Two qubits, and one mode with tilted coupling

With Pauli matrices X, Y, Z and an untruncated oscillator a, in units of a's quantum,
H = 0.5(Z₁ + Z₂) + a†a + (X₁ + X₂ + 0.5(Z₁ + Z₂))(a + a†).
Bound the ground energy E from below, by sums of squares and by constraints on the ground state's moments.

Bounds are rounded outwards (lower ones down, upper ones up). Gaps and percentages come from the printed numbers.

H is real and commutes with the relabelling (2 → 1, 1 → 2). A Ritz state with up to 25 quanta gives E ≤ −5.48732087, which is S ≈ 4.49 below the uncoupled level at −1.000. Dropping the square A†A with A = X₁ + X₂ + 0.5(Z₁ + Z₂) + a leaves −2.5 + 0.5(Z₁ + Z₂) − 2X₁X₂ − X₁Z₂ − Z₁X₂ − 0.5Z₁Z₂, so E ≥ −5.5255, a gap of 0.0085 S.

Any other squares A†A may be dropped too, if what remains acts on the qubits alone. Letting A combine a, a† and qubit operators of the same symmetry gives −5.4890, closing 96% of that gap. Further terms in A, the best pair first, with the runners-up in brackets:
X₁X₂a and X₁X₂a†: −5.4886, 97% closed (in their place, the pair with Z₁Z₂a would reach about −5.4888 and that with Y₁Y₂a −5.4888).
(X₁a + X₂a) and (X₁a† + X₂a†): −5.48794, 98% closed (in their place, the pair with Y₁Y₂a would reach about −5.48859 and that with Z₁Z₂a −5.48859).

Allowing every A that is linear in the oscillator is the same as minimizing ⟨H⟩ over moments of degree 2 with all ⟨A†A⟩ ≥ 0, and gives −5.48732133. An eigenstate also has ⟨[H, O]⟩ = 0.
A ground state has ⟨O†[H, O]⟩ ≥ 0 as well, since O cannot lower its energy. One case limits the fourth moment:
O = a²: ⟨2(X₁a†²a + X₂a†²a) + Z₁a†²a + Z₂a†²a + 2a†²a²⟩ ≤ 0.

In the table O runs over the products whose commutator fits the degree, and ⟨Oᵢ†[H, Oⱼ]⟩ is a positive matrix. A row keeps the bound from a subset of its constraints if that came out higher.
constraints | moments | lower bound | gap/S | time
degree 2: squares | 33 | −5.48732133 | 1.0e-7 | 10 ms
and [H, O] | 33 | −5.48732089 | 4.5e-9 | 10 ms
and O†[H, O] | 33 | −5.48732089* | 4.5e-9 | 40 ms
degree 4: squares alone | 80 | −5.48732133 | 1.0e-7 | 30 ms
and O†[H, O] for O = a² | 80 | −5.48732093 | 1.3e-8 | 40 ms
and [H, O] | 80 | −5.48732088* | 2.2e-9 | 40 ms
and O†[H, O] | 80 | −5.48732088* | 2.2e-9 | 0.1 s
*Proved, but the solver was too inaccurate to tell whether these constraints give more.
Squares of degree 4 alone gain nothing, as their quartic terms cannot cancel. The solver's residuals are bounded with the ground state's ‖aᵏψ‖ ≤ 3ᵏ, which follows from taking those powers for O. Maximizing ⟨H⟩ under the last row's constraints gives E ≤ −4.59 with no trial state.

With ⟨H⟩ held below the Ritz bound, the sixth row encloses these moments of the equal mixture of ground states:
moment | first row's optimum (uncertified) | proved
⟨Z₁⟩ | −0.526 | [−0.5256, −0.5255]
⟨X₁a⟩ | −1.899 | [−1.8990, −1.8989]
⟨Z₁a⟩ | −1.162 | [−1.1621, −1.1620]
⟨a²⟩ | 4.960 | [4.9598, 4.9600]
⟨a†a⟩ | 4.958 | [4.9580, 4.9581]